An acceptor in a spherical valence band without spin–orbit coupling under uniaxial strain

The Luttinger parameters are γ₁ = 1 and γ₂ = γ₃ = −0.2. With spin-1 matrices J, in effective atomic units, H = 0.1p² + 0.6(p·J)² + 0.05J_z² − 1/r. Enclose E, the lowest level with F_z = L_z + J_z = 2 and odd parity, in the 3D continuum.

Bounds are rounded outwards (lower ones down, upper ones up). Gaps and percentages come from the printed numbers.

The bands' inverse masses are 1.4 and 0.2. At p = 0 the states J_z = 1, 0, −1 have energies 0.05, 0 and 0.05, so the lowest edge is E₀ = 0. The kinetic energy is ½p·Gp for a 9×9 matrix G, whose symmetric choice has eigenvalues −1, 0.8 (×5) and 2 (×3). The momenta commute, so 0.6iε_abc J_c can be added to G_ab for free, which makes them 0.2 (×6) and 2.6 (×3).

The kinetic energy is at least 0.1p², and the sector's lowest Coulomb level has n = 2, so E ≥ −1/(2·0.2·2²) ≥ −0.6250. From above, the trial function r e^(−λr) with nℓ, m, spin = 2p, 1, 1 has ⟨H⟩ = 0.46λ² − 0.5λ + 0.05, and λ = 0.54 gives E ≤ −0.0858.

To prove E ≥ ε, show that H − ε has no negative eigenvalue. For a share t of the kinetic energy, write H − ε = [t(p² + λ²)/2 − 1/r] + W. The bracket is diagonal in the Sturmians, which are Coulomb functions with the common exponent λ and ⟨1/r⟩ = 1. Its entries are tλn − 1, with n = radial nodes + ℓ + 1, so only the first few are negative. W is a sum of squares ‖Xψ‖². Projecting each Xψ on a few Sturmians can only lower it, and leaves a finite matrix (Bazley–Fox).

Take t = 0.19, λ = 1.95 and ε = −0.3613, so that W = ½p·(G − 0.19)p + diag(0.0500625, 0.0000625, 0.0500625). Drop the last term, which is positive. Let c₁ to c₆ be ψ's coefficients on (nℓ, m, spin) = (2p, 1, 1), (3p, 1, 1), (4p, 1, 1), (4f, 3, −1), (4f, 2, 0), (4f, 1, 1). The bracket is nonnegative on all others, and on these it gives
  −0.259c₁² + 0.1115c₂² + 0.482c₃² + 0.482c₄² + 0.482c₅² + 0.482c₆².
Projected on n ≤ 3, the term in p·(G − t)p adds
  1.187(c₁ + 0.002737c₂ − 0.3145c₃ − (135/137)c₄ + (45√3/137)c₅ − (9√15/137)c₆)²
  + 0.009741(c₂ + (√10/5)c₃ + (24/73)c₄ − (8√3/73)c₅ + 0.08489c₆)²
  + 0.004875(c₃)²
  + 0.6157(c₄ + 1.082c₅ − 1.220c₆)²
  + 0.07897(c₅ − 0.7805c₆)²
  + 0.02625(c₆)².
The sum has the diagonal 0.928, 0.121, 0.608, 2.25, 1.67, 1.55. Eliminating c₆ down to c₁ gives the pivots 1.55, 0.960, 2.02, 0.518, 0.121, 0.015. With no negative pivots, E ≥ −0.3613.

Now every square is projected on n ≤ N + 1 and ℓ ≤ max ℓ + 1. The upper bound is Rayleigh–Ritz's on n ≤ N, with its own λ, and both are checked in interval arithmetic.
N | max ℓ | functions | λ | t | lower | upper | gap/binding | seconds, given λ
2 | 1 | 1 | 1.8 | 0.198 | −0.332 | −0.08 | 0.86 | 0.1
3 | 2 | 2 | 1.7 | 0.198 | −0.307 | −0.08 | 0.78 | 0.1
4 | 3 | 6 | 1.7 | 0.198 | −0.2947 | −0.2875 | 0.025 | 0.1
6 | 5 | 17 | 1.7 | 0.198 | −0.29259 | −0.29150 | 0.0037 | 0.2
8 | 6 | 31 | 1.7 | 0.198 | −0.29223 | −0.291955 | 9.4e-4 | 0.1
11 | 7 | 64 | 1.7 | 0.198 | −0.292095 | −0.292027 | 2.3e-4 | 0.2
15 | 8 | 104 | 1.7 | 0.198 | −0.292061 | −0.2920470 | 4.8e-5 | 0.2
21 | 9 | 200 | 1.7 | 0.198 | −0.2920514 | −0.29204864 | 9.5e-6 | 0.3
29 | 11 | 358 | 1.7 | 0.198 | −0.29204936 | −0.292048757 | 2.1e-6 | 0.8
41 | 14 | 634 | 5 | 0.023 | −0.2920487836 | −0.2920487778 | 2.0e-8 | 4
The binding energy obeys 0.2920487778 ≤ −E ≤ 0.2920487836, and relative gaps use its lower end. The earlier lower bounds fall short of the best upper one by 114% (heaviest mass) and 24% (the worked projection).

Keeping only the lowest angular momenta, at N = 15 and the same λ, with t searched afresh:
max ℓ | its weight in ψ at N = 41 (uncertified) | lower | upper
1 | 0.56689 | −0.330 | −0.08
3 | 0.43280 | −0.292074 | −0.29191
5 | 3.1e-4 | −0.292061 | −0.2920469

The best Ritz function's moments (uncertified), with the first trial's in brackets, are ⟨1/r⟩ ≈ 0.672 (0.270), ⟨r⟩ ≈ 1.95 (4.63), ⟨p²⟩ ≈ 3.07 (0.292), ⟨J_z⟩ ≈ 0.284 (1.00) and ⟨J_z²⟩ ≈ 0.884 (1.00).

Other levels, bounded the same way:
sector | level | lower | upper | level − E ≥ | ≤
F_z = 1, even | 1 | −0.96758 | −0.96744 | −0.67554 | −0.67539
F_z = 0, even | 1 | −1.00245 | −1.00231 | −0.71041 | −0.71026
F_z = 1, odd | 1 | −0.31012 | −0.31011 | −0.01808 | −0.01806

Varying the coefficient of J_z²:
coefficient of J_z² | binding at least | at most
0 | 0.33661 | 0.33663
0.025 | 0.31423 | 0.31426
0.05 | 0.29204 | 0.29205
0.1 | 0.24832 | 0.24834
0.2 | 0.16461 | 0.16462